The C6–N1 π bond order in pyridazine from energy bounds alone

Pyridazine, C₄H₄N₂, is the planar ring N–N–CH–CH–CH–CH, numbered 1 to 6 in that order. The ring atoms lie on a circle in the yz plane, with z pointing from its centre to the middle of N1–N2 and numbers increasing from +z towards +y, and outside bonds are radial. Its bonds, and their symmetric copies, are N1–N2 = 1.32, N2–C3 = 1.33, C3–C4 = 1.40, C4–C5 = 1.39 and C–H = 1.09 Å. Ĥ is the Coulomb Hamiltonian of 6 π electrons (36 more are frozen) in 6 orbitals: π₁² π₂² π₃² of Hartree–Fock (RHF) in cc-pVDZ, and the 3 virtual π combinations closest to the STO-3G space. Its rounded integrals define a finite-basis problem, not the continuum one. Energies are in mEh, with totals counted from E(RHF) = −262.667 Eh. The Fock levels are π₁ −575 (26% each on N1 and N2), π₂ −398 (33% each on C4 and C5), π₃ −383 (32% each on C3 and C6), π₄ 180 (25% each on N1 and N2), π₅ 206 (34% each on C3 and C6) and π₆ 423 (20% each on C4 and C5). Percentages are uncertified weights of orbitals on atoms and, below, of vectors in excitations i → a of the RHF determinant (only the largest are listed).

ψ is the lowest of 92 ¹A₁ states (in C₂v), and A is the C6–N1 π bond order, ½(u†v + v†u) summed over spin, for their atomic p_x orbitals u and v, averaged over its C₂v images. Operators are projected on these states. Atomic orbitals are the valence STO-3G functions, projected on the active orbitals and Löwdin-orthogonalized. Enclose ⟨A⟩ in ψ from the concavity of the lowest energy of Ĥ + λA, using a sharp floor under the second level and these trial states, found anew at each λ in fixed orbitals: configuration interaction truncated by excitation rank. Bounds are rounded outwards. Widths are taken from the printed bounds; other table entries, intermediate steps and diagnostics use unrounded values.

As exceptions, the worked example's bounds on ⟨A⟩, its δ, each λ* and ratios quoted in the text come from the printed numbers. The Ritz bound U is rounded up, and Temple's L down.

Shell by shell, RHF gives 2×0.1976 (π₁) − 2×0.0379 (π₂) + 2×0.1926 (π₃) ≈ 0.705. A's spectrum lies between A₋ = −1 and A₊ = 1. With ψ as a trial state, the lowest ¹A₁ level of Ĥ + λ(A − 0.7) obeys E₀(λ) ≤ E₀(0) + λ(⟨A⟩ − 0.7). So ⟨A⟩ is enclosed by a Ritz bound U ≥ E₀(0) and Temple's L = E − σ²/(β − E) ≤ E₀(±λ), where E and σ are a trial state's mean energy and spread. β is the second level (at λ = 0, 44% π₃ → π₄) rounded down, and is proved by an untimed Cholesky factorization after lifting the lowest state. λ is in mEh.

CISDT (62 functions) has U = −73.0. At λ = 200, L = −96.74 − 84.387²/(104 + 96.74) ≈ −132.3, so ⟨A⟩ ≥ 0.7 + (−132.3 + 73.0)/200 ≈ 0.40. At λ = −500, L = −116.87 − 66.948²/(274 + 116.87) ≈ −128.4, so ⟨A⟩ ≤ 0.7 + (−73.0 + 128.4)/500 ≈ 0.82.
λ | E | σ | β | L | ⟨A⟩
−1000 | −215.5 | 69.6 | 323 | −224.5 | ≤ 0.86
−500 | −116.9 | 66.9 | 274 | −128.4 | ≤ 0.82
−200 | −79.0 | 70.4 | 216 | −95.9 | ≤ 0.82
−100 | −73.3 | 72.7 | 191 | −93.4 | ≤ 0.91
0 | −73.0 | 75.7 | 164 | −97.2 | –
50 | −75.5 | 77.6 | 149 | −102.3 | ≥ 0.11
100 | −80.0 | 79.6 | 134 | −109.7 | ≥ 0.33
200 | −96.7 | 84.4 | 104 | −132.3 | ≥ 0.40
500 | −216.9 | 102 | 15 | −261.8 | ≥ 0.32
1000 | −590.3 | 163 | −422 | −748.7 | ≥ 0.02

Summed over excited states, the uncertified curvature −E₀″(0) is χ = 2×0.261²/241 (44% π₃ → π₄) + 2×0.0781²/385 (23% π₁ → π₅) + 2×0.159²/814 (18% π₁ π₃ → π₄ π₅) + … ≈ 0.000749. If the uncertainty δ = U − L(0) = 24.2 and χ stayed constant, ±λ would give a width of 2δ/λ + χλ, which is least, 0.38, at λ* = √(48.4/0.000749) ≈ 250. Of the actual 0.42, rounding aside, about 52% comes from curvature, 41% from the errors of L and the rest from the error of U.

For each trial space, trying round λ in a range set by λ*, the excitation gap and A's spread, and with the width in units of 0.0408, the distance from RHF's 0.7047 to the uncertified true 0.6639:
trial | dimension | ms each | δ | λ* | best λ tried | lower | upper | width
RHF | 1 | <0.1 | 360 | 980 | 200, −1000 | A₋ | A₊ | 49
CISD | 30 | 0.1 | 29 | 280 | 200, −500 | 0.34 | 0.84 | 12
CISDT | 62 | 0.2 | 24 | 250 | 200, −500 | 0.40 | 0.82 | 10
CISDTQ | 87 | 0.2 | 0.45 | 35 | ±50 | 0.633 | 0.690 | 1.4
CISDTQ5 | 91 | 0.2 | 0.44 | 34 | ±50 | 0.634 | 0.690 | 1.4

From CISDT to CISDTQ5, δ shrinks 55-fold and the width 7.5-fold. The RHF value, 0.7047, is first excluded by CISDTQ, and CISDTQ5 proves that correlation in this space lowers ⟨A⟩ by 0.014 to 0.071. Of the uncertified shift, −0.0408, changes of occupation (chiefly π₁ −0.044, π₂ −0.086, π₃ −0.084, π₄ +0.096 and π₅ +0.081) supply −0.0439. The other 0.0031 is off-diagonal, A_pq times the density matrix, with its largest terms from π₂–π₅ (2×0.131×0.0153 ≈ 0.0040), π₁–π₅ (2×0.0973×0.0119 ≈ 0.0023) and π₁–π₂ (2×0.0538×(−0.0154) ≈ −0.0017).